Densest packings on the edge-decorated honeycomb lattice that avoid given separations

The infinite edge-decorated honeycomb lattice has sites (2,0), (0,2) of type A and (3,0), (1,1), (0,3) of type B, repeated with periods (2,2) and (−2,4), with metric R² = x² + xy + y². Each site has an occupation n = 0 or 1. Pairs fall into symmetry classes, and no two particles may form a pair of an excluded class.

class | R² | example | pairs per site
2 | 3 | (3,0) to (1,1), B–B | 6/5
3 | 4 | (2,0) to (0,2), A–A | 3/5
5 | 9 | (3,0) to (0,3), B–B | 6/5
6 | 12 | (−2,0) to (0,2), A–A | 6/5
6′ | 12 | (3,0) to (−1,2), B–B, a site at its midpoint | 6/5

Bound the greatest density θ of this hard-core gas, over all configurations, when the excluded classes are {3, 5}, {2, 3, 5}, {2, 3, 5, 6} or {2, 3, 5, 6, 6′}.

An inequality that holds in every state of a small cluster can be averaged over all the cluster's symmetry images. That makes it a linear constraint on θ = ⟨n⟩ in any configuration, periodic or not. Below, a, b, c, … are the values on a cluster's sites, in order, and brackets give the classes of their pairs. In terms of the densities on each type of site, θ = (2θ_A + 3θ_B)/5.

Excluding {3, 5}.
On the pair a (3,0), b (0,3) [types BB; excluded], ⟨(1−a)(1−b)⟩ = 1 − 2θ_B ≥ 0. Hence θ ≤ 7/10.
On (2,0), (0,2) [types AA; excluded], ⟨(1−a)(1−b)⟩ = 1 − 2θ_A ≥ 0. With the constraints so far, θ ≤ 1/2.
On the equilateral triangle a (1,−2), b (−2,1), c (1,1) [types BBB; all pairs excluded], only one particle fits, so 1 − 3θ_B ≥ 0. With the constraints so far, θ ≤ 2/5.
With particles only where x + 2y ≡ 0, 4 mod 6 (5-site cell), θ = 2/5 is attained.

Excluding {2, 3, 5}. The bound θ ≤ 2/5 still holds.
With the same packing, θ = 2/5 is attained.

Excluding {2, 3, 5, 6}.
On the centred triangle a (2,−2), b (2,0), c (4,0), d (0,2) [types AAAA; all pairs excluded], only one particle fits, so 1 − 4θ_A ≥ 0. With the constraints so far, θ ≤ 3/10.
With particles only at (0,−2), (1,1), (7,1), (0,2), (3,3), (1,7), with periods (4,4), (−4,8) (20-site cell), θ = 3/10 is attained.

Excluding {2, 3, 5, 6, 6′}.
On a (0,−3), b (3,−3), c (1,−2), d (−1,−1), e (2,−1), f (5,−1), g (−3,0), k (3,0), l (−2,1), m (1,1), o (4,1), p (−1,2), r (5,2), s (−3,3), t (0,3), u (3,3), v (1,4), w (−1,5), β (2,5) [types BBBBBBBBBBBBBBBBBBB], add these lines, whose means follow the arrows:
  −(b + f + s + w) − 4(a + g + r + β) − 5(c + d + l + o + u + v) − 6(e + k + p + t) − 7m → −81θ_B
  cp + dm + el + kv + mu + ot − 3(bf + sw) → 0, in a further class 6″, with R² = 12
Over 297 allowed states the least sum is −15, so 5 − 27θ_B ≥ 0. With the constraints so far, θ ≤ 19/90.
With particles only at (0,−2), (1,1), (0,2), (3,3), with periods (4,4), (−4,8) (20-site cell), θ = 1/5, which is 1/90 short.

excluded classes | sites in the largest cluster that the bound uses | upper bound | packing's density | gap relative to that density
{3, 5} | 3 | 2/5 | 2/5 | 0
{2, 3, 5} | 3 | 2/5 | 2/5 | 0
{2, 3, 5, 6} | 4 | 3/10 | 3/10 | 0
{2, 3, 5, 6, 6′} | 19 | 19/90 | 1/5 | 5.6%